Lower bounds from smaller clusters, for d d d̄ p̄

Four point charges move in continuous three-dimensional space, with H = Σ pᵢ²/2mᵢ + Σᵢ<ⱼ qᵢqⱼ/rᵢⱼ and ħ = 1. Particles 1 to 4 are d, d, d̄, p̄, with charges +1, +1, −1, −1 and masses 17.75, 17.75, 17.75, 8.88 in muon masses, so that energies are in muonic hartree. Only Coulomb forces act, and nothing decays. E is the bottom of the spectrum, at zero total momentum, with identical particles symmetric in space. Labels such as 13 name groups of particles. Bound E by splitting H.

Bounds are rounded outwards (lower ones down, upper ones up), with the hydrogen molecules' inverse masses rounded down. Gaps, and percentages of them, come from the printed numbers.

If H is split into pieces, E is at least the sum of their ground energies. An attraction −g/r with kinetic energy νk²/2, where the momentum k is conjugate to the separation, has the ground energy −g²/(2ν). An isolated pair has ν = 1/mᵢ + 1/mⱼ:
attracting pairs | g | ν | energy alone
13, 23 | 1 | 1/17.75 + 1/17.75 | −4.438
14, 24 | 1 | 1/17.75 + 1/8.88 | −2.959

Drop the repulsions (12, 34) and divide each particle's kinetic energy equally among its attractions. Rounded down, the pairs get ν₁₃ = ν₂₃ = 0.05633; ν₁₄ = ν₂₄ = 0.08447, so E ≥ −½[2 × 1/0.05633 + 2 × 1/0.08447] ≥ −29.592. Better, particle 1 gives 0.75 to 13 and 0.25 to 14; 2 gives 0.75 to 23 and 0.25 to 24; 3 gives 0.5 to 13 and 0.5 to 23; 4 gives 0.5 to 14 and 0.5 to 24. Then ν₁₃ = ν₂₃ = 0.07042; ν₁₄ = ν₂₄ = 0.07039, and E ≥ −½[2 × 1/0.07042 + 2 × 1/0.07039] ≥ −28.408.

At zero total momentum p₁ can be eliminated, and any combination Σcₙpₙ with cⱼ − cᵢ = 1 (and c₁ = 0) is conjugate to the separation of i and j. A semidefinite program picks
k₁₃ = 0.64p₂ + p₃ + 0.44p₄, ν₁₃ = 0.0894
k₁₄ = 0.42p₂ + 0.29p₃ + p₄, ν₁₄ = 0.1103
k₂₃ = −0.64p₂ + 0.36p₃ − 0.2p₄, ν₂₃ = 0.0894
k₂₄ = −0.42p₂ − 0.13p₃ + 0.58p₄, ν₂₄ = 0.1103
To three decimals, Σνk² is 0.112p₂² + 0.112p₃² + 0.168p₄² + 0.112p₂·p₃ + 0.112p₂·p₄ + 0.113p₃·p₄, and twice the kinetic energy is 0.113p₂² + 0.113p₃² + 0.169p₄² + 0.113p₂·p₃ + 0.113p₂·p₄ + 0.113p₃·p₄. Unrounded, the latter minus the former is positive semidefinite. So E ≥ −½[2 × 1/0.0894 + 2 × 1/0.1103] ≥ −20.252.

A triple can also keep part of a repulsion. Each takes a positive part of the kinetic form, which fixes its three ν (rounded here, with their shares of the isolated values; the rest of each is spent in triples that lack that pair). Its energy is at least inf (hφ)/φ for its Hamiltonian h and any φ > 0 (Barta). Here log φ is a polynomial of 255 terms in compactified distances, and Bernstein expansions verify the infimum. With optimized shares:
134 (and likewise 234): potential −0.4/r₁₃ − 0.57/r₁₄ + 0.5/r₃₄, with ν₁₃ = 0.04646 (41%), ν₁₄ = 0.08050 (48%), ν₃₄ = 0.01385 (8.2%). Its pair 14 alone would have −2.018, and the triple is above −2.0305.
123: potential −0.6/r₁₃ − 0.6/r₂₃ + 0.66/r₁₂, with ν₁₃ = 0.06417 (57%), ν₂₃ = 0.06417 (57%), ν₁₂ = 0.01100 (9.8%). Its pair 13 alone would have −2.805, and the triple is above −2.9055.
124: potential −0.43/r₁₄ − 0.43/r₂₄ + 0.34/r₁₂, with ν₁₄ = 0.07802 (46%), ν₂₄ = 0.07802 (46%), ν₁₂ = 0.00399 (3.5%). Its pair 14 alone would have −1.185, and the triple is above −1.6067.
So E ≥ −2 × 2.0305 − 2.9055 − 1.6067 ≥ −8.574.

Alternatively, keep all six forces. At each distance R of its nuclei, a hydrogen molecule's electrons lie above the clamped curve W(R), which includes 1/R and is bounded below separately. Let −ε(s) be the resulting lower bound on the nuclear motion sk²/2 + W, so that ε(0) = 1.1746. Let 3 and 4 play the molecule's electrons, with an inverse mass of at least a = 0.05633, and keep only the relative motion of 1 and 2, whose inverse masses, rounded down, add up to ν = 0.11266. Scaling gives s = ν/a ≥ 2, and E ≥ −ε/a = −1.0118/0.05633 ≥ −17.963. Better, give a share θ of the whole potential to this molecule, with a = 0.05633, and the rest to a second, of opposite charges, in which 1 and 2 play the electrons, with inverse mass b = 0.0552. What is left lets the nuclei vibrate with s = (0.11266 − 2b)/a ≥ 0.04 and (0.16893 − 2a)/b ≥ 1. So E ≥ −1.1181θ²/a − 1.0118(1 − θ)²/b, whose maximum, near θ = 0.480, is at least −9.530. The value ε = 1.0118 isn't set by the well, but is all that is proved about W beyond R = 170.

From above, 200 correlated Gaussians give E ≤ −7.646, in ball arithmetic. Relative to that energy:
pieces | E ≥ | gap | seconds
pairs, equal shares | −29.592 | 287% | –
pairs, tuned shares | −28.408 | 272% | –
pairs, mixed momenta | −20.252 | 165% | 0.03
triples | −8.574 | 12% | 73
one hydrogen molecule | −17.963 | 135% | –
two hydrogen molecules | −9.530 | 25% | –
Thus −8.574 ≤ E ≤ −7.646, from the row for triples. Triples close 93% of the gap that pairs leave.

The rest is uncertified. The triples' own trial energies add up to −8.531, so up to about 4.6% of their gap comes from bounding them, and the rest from the splitting. With the repulsions dropped, the best triples would give about −19.6. In the Gaussian state the repulsion is 3.37 (12) and 3.18 (34), or 52% of the pairs' gap of 12.606. Each triple's mean in that state exceeds its bound. The last column is the loss, relative to |E|, of the best splitting without that triple and its copies.
triple | mean | excess, over all copies | loss without it
134 (×2) | −1.7753 | 0.5104 | 56%
123 | −2.7143 | 0.1912 | 30%
124 | −1.3816 | 0.2251 | 15%

The relaxations' optimal ⟨1/r⟩, beside the Gaussian state's:
pairs | coupling | pairs' optimum | triples' optimum | Gaussians
12 | +1 | dropped | 3.2 | 3.37
13, 23 | −1 | 11.2 | 6.6 | 6.32
14, 24 | −1 | 9.07 | 5.0 | 4.60
34 | +1 | dropped | 2.9 | 3.18